Lower bounds from smaller clusters, for charges (+4, −1, −1, −1, −1) of masses (10, 2, 1.5, 1, 1)

Five point charges move in continuous three-dimensional space, with H = Σ pᵢ²/2mᵢ + Σᵢ<ⱼ qᵢqⱼ/rᵢⱼ and ħ = 1. Particles 1 to 5 have charges +4, −1, −1, −1, −1 and masses 10, 2, 1.5, 1, 1. E is the bottom of the spectrum, at zero total momentum, with identical particles symmetric in space. Labels such as 12 name groups of particles. Bound E by splitting H.

Bounds are rounded outwards (lower ones down, upper ones up). Gaps, and percentages of them, come from the printed numbers.

If H is split into pieces, E is at least the sum of their ground energies. An attraction −g/r with kinetic energy νk²/2, where the momentum k is conjugate to the separation, has the ground energy −g²/(2ν). An isolated pair has ν = 1/mᵢ + 1/mⱼ:
attracting pairs | g | ν | energy alone
12 | 4 | 0.6 | −40/3
13 | 4 | 23/30 | −10.43
14, 15 | 4 | 1.1 | −80/11

Drop the repulsions (23, 24, 25, 34, 35, 45) and divide each particle's kinetic energy equally among its attractions. Rounded down, the pairs get ν₁₂ = 0.525; ν₁₃ = 0.6916; ν₁₄ = ν₁₅ = 1.025, so E ≥ −½[16/0.525 + 16/0.6916 + 2 × 16/1.025] ≥ −42.416. Better, particle 1 gives all to 12. Then ν₁₂ = 0.6; ν₁₃ = 2/3; ν₁₄ = ν₁₅ = 1, and E ≥ −½[16/0.6 + 16/(2/3) + 2 × 16/1] ≥ −41.334.

At zero total momentum p₁ can be eliminated, and any combination Σcₙpₙ with cⱼ − cᵢ = 1 (and c₁ = 0) is conjugate to the separation of i and j. A semidefinite program picks
k₁₂ = p₂ + 0.09p₃ + 0.1p₄ + 0.1p₅, ν₁₂ = 0.592
k₁₃ = 0.06p₂ + p₃ + 0.07p₄ + 0.07p₅, ν₁₃ = 0.754
k₁₄ = 0.03p₂ + 0.04p₃ + p₄ + 0.04p₅, ν₁₄ = 1.081
k₁₅ = 0.03p₂ + 0.04p₃ + 0.04p₄ + p₅, ν₁₅ = 1.081
To three decimals, Σνk² is 0.597p₂² + 0.762p₃² + 1.092p₄² + 1.092p₅² + 0.202p₂·p₃ + 0.192p₂·p₄ + 0.192p₂·p₅ + 0.206p₃·p₄ + 0.206p₃·p₅ + 0.192p₄·p₅, and twice the kinetic energy is 0.6p₂² + 0.767p₃² + 1.1p₄² + 1.1p₅² + 0.2p₂·p₃ + 0.2p₂·p₄ + 0.2p₂·p₅ + 0.2p₃·p₄ + 0.2p₃·p₅ + 0.2p₄·p₅. Unrounded, the latter minus the former is positive semidefinite. So E ≥ −½[16/0.592 + 16/0.754 + 2 × 16/1.081] ≥ −38.925.

A triple can also keep part of a repulsion. Each takes a positive part of the kinetic form, which fixes its three ν (rounded here, with their shares of the isolated values; the rest of each is spent in triples that lack that pair). Its energy is at least inf (hφ)/φ for its Hamiltonian h and any φ > 0 (Barta). Here log φ is a polynomial of 255 terms in compactified distances, and Bernstein expansions verify the infimum. With optimized shares:
123: potential −1.76/r₁₂ − 1.76/r₁₃ + 1/r₂₃, with ν₁₂ = 0.2571 (43%), ν₁₃ = 0.3101 (40%), ν₂₃ = 0.4124 (35%). Its pair 12 alone would have −6.024, and the triple is above −7.6851.
124 (and likewise 125): potential −1.12/r₁₂ − 1.44/r₁₄ + 1/r₂₄, with ν₁₂ = 0.1713 (29%), ν₁₄ = 0.3448 (31%), ν₂₄ = 0.3744 (25%). Its pair 12 alone would have −3.661, and the triple is above −4.1709.
134 (and likewise 135): potential −1.12/r₁₃ − 1.4/r₁₄ + 1/r₃₄, with ν₁₃ = 0.2280 (30%), ν₁₄ = 0.3832 (35%), ν₃₄ = 0.4460 (27%). Its pair 13 alone would have −2.751, and the triple is above −3.2028.
145: potential −1.16/r₁₄ − 1.16/r₁₅ + 1/r₄₅, with ν₁₄ = 0.3708 (34%), ν₁₅ = 0.3708 (34%), ν₄₅ = 0.5442 (27%). Its pair 14 alone would have −1.814, and the triple is above −2.0735.
So E ≥ −7.6851 − 2 × 4.1709 − 2 × 3.2028 − 2.0735 ≥ −24.506.

From above, 300 correlated Gaussians give E ≤ −24.059, in ball arithmetic. Relative to that energy:
pieces | E ≥ | gap | seconds
pairs, equal shares | −42.416 | 76% | –
pairs, tuned shares | −41.334 | 72% | –
pairs, mixed momenta | −38.925 | 62% | 0.03
triples | −24.506 | 1.9% | 64
Thus −24.506 ≤ E ≤ −24.059, from the row for triples. Triples close 97% of the gap that pairs leave.

The rest is uncertified. The triples' own trial energies add up to −24.402, so up to about 23% of their gap comes from bounding them, and the rest from the splitting. With the repulsions dropped, the best triples would give about −38.7. In the Gaussian state the repulsion is 3.02 (23), 3.72 (24, 25), 3.34 (34, 35) and 1.23 (45), or 76% of the pairs' gap of 14.866. Each triple's mean in that state exceeds its bound. The last column is the loss, relative to |E|, of the best splitting without that triple and its copies.
triple | mean | excess, over all copies | loss without it
123 | −7.6067 | 0.0784 | 13%
124 (×2) | −4.0879 | 0.1660 | 17%
134 (×2) | −3.1349 | 0.1358 | 15%
145 | −2.0070 | 0.0665 | 5.5%

The relaxations' optimal ⟨1/r⟩, beside the Gaussian state's:
pairs | coupling | pairs' optimum | triples' optimum | Gaussians
12 | −4 | 6.76 | 6.1 | 6.11
13 | −4 | 5.31 | 4.3 | 4.30
14, 15 | −4 | 3.70 | 2.3 | 2.22
23 | +1 | dropped | 2.8 | 3.02
24, 25 | +1 | dropped | 1.8 | 1.86
34, 35 | +1 | dropped | 1.6 | 1.67
45 | +1 | dropped | 1.1 | 1.23